Barta's bound for the XY model on a 10-site fragment of the face-centred cubic lattice

For 10 spins 1/2, H = Σ (−SᵢˣSⱼˣ − SᵢʸSⱼʸ) over 17 bonds: 1–3, 2–3, 2–6, 2–7, 2–8, 3–4, 3–7, 3–8, 3–9, 4–5, 4–8, 4–9, 5–9, 6–7, 7–8, 8–9, 8–10. Bound the lowest energy E with total Sᶻ = 0, and the step from E to the lowest energy with Sᶻ = 1.

Bounds are rounded outwards (lower ones down, upper ones up) unless marked “about”, and the stars' minima are rounded down. Errors and the step's range come from the printed bounds.

Every exchange element is −1/2, though the graph has odd loops, so E ≥ min Hψ/ψ for any ψ > 0 on the 252 configurations with 5 spins down. If a counts antiparallel bonds, ψ = 1 has Hψ/ψ = −0.5a. As a is at most 13 and averages 17×2×5×5/(10×9) = 85/9, −6.5 ≤ E ≤ −4.722.

Take ψ = tᵃ with t = 1.14. Exchanging an antiparallel bond's spins adds −½t^(the change in a) to the diagonal energy. The worst configuration at each a:
a | configurations | down spins of the worst | Hψ/ψ
13 | 4 | {1,3,5,6,8} | −½(8t⁻² + t⁻³ + 4t⁻⁴) ≥ −4.600
12 | 8 | {2,3,5,6,8} | −½(1 + 2t⁻¹ + 7t⁻² + 2t⁻⁴) ≥ −4.663
11 | 52 | {1,2,5,7,8} | −½(8 + 2t⁻¹ + t⁻²) ≥ −5.262
10 | 60 | {2,3,5,7,8} | −½(2t² + 2t + 4 + 2t⁻²) ≥ −5.210
9 | 68 | {1,2,3,5,7} | −½(5t² + 4) ≥ −5.249
8 | 40 | {2,3,4,7,8} | −½(2t³ + 5t² + 1) ≥ −5.231
7 | 12 | {1,2,5,6,7} | −½(2t⁴ + 4t² + t) ≥ −4.859
6 | 4 | {2,3,6,7,8} | −½(4t² + 2t) ≥ −3.740
5 | 4 | {1,2,3,6,7} | −½(4t⁴ + t²) ≥ −4.028
So E ≥ −5.262. Raising t worsens the row a = 9, and lowering it a = 11. Numerically, those values of a hold 22% and 33% of the true state's weight.

For comparison, a star of d bonds with Sᶻ = m has its lowest level at −Δ/4 − ½√((d+1)²/4 + (Δ² − 1)m²) if |m| ≤ (d − 1)/2, where Δ = 0 is the zz coupling. Its polarized states, at Δd/4, lie higher. H is half the sum of the stars of 1, 2, 4 and 6 bonds around every site, with the minima −2/4, −½√(1.5² − 1×0.5²), −½√(2.5² − 1×0.5²) and −½√(3.5² − 1×0.5²), so E ≥ ½(−2×0.5 − 2×0.708 − 4×1.225 − 2×1.733) = −5.391.

The eigenvector certifies −4.90988 ≤ E ≤ −4.90987. Barta's and Rayleigh's bounds, each optimized, with parameters counted after symmetry and errors relative to that upper end:
  tᵃ (1 parameter): −5.260 (7.1%) and −4.878 (0.65%)
  a factor per bond (5 parameters): −5.060 (3.1%) and −4.9023 (0.15%)
  + pairs at distance 2 (8 parameters): −4.938 (0.57%) and −4.90966 (0.0043%)
  + all pairs (9 parameters): −4.937 (0.55%) and −4.90968 (0.0039%)
Rayleigh's best t is about 1.157, and at its unrounded value Barta's bound is about −5.4.

With 4 spins down, such functions give [−4.846, −4.79412]. So by them alone the step lies between −4.846 + 4.90968 = 0.06368 and −4.79412 + 4.937 = 0.14288. That sector's eigenvector certifies [−4.79493, −4.79492], and the two eigenvectors narrow the difference to [0.11494, 0.11496].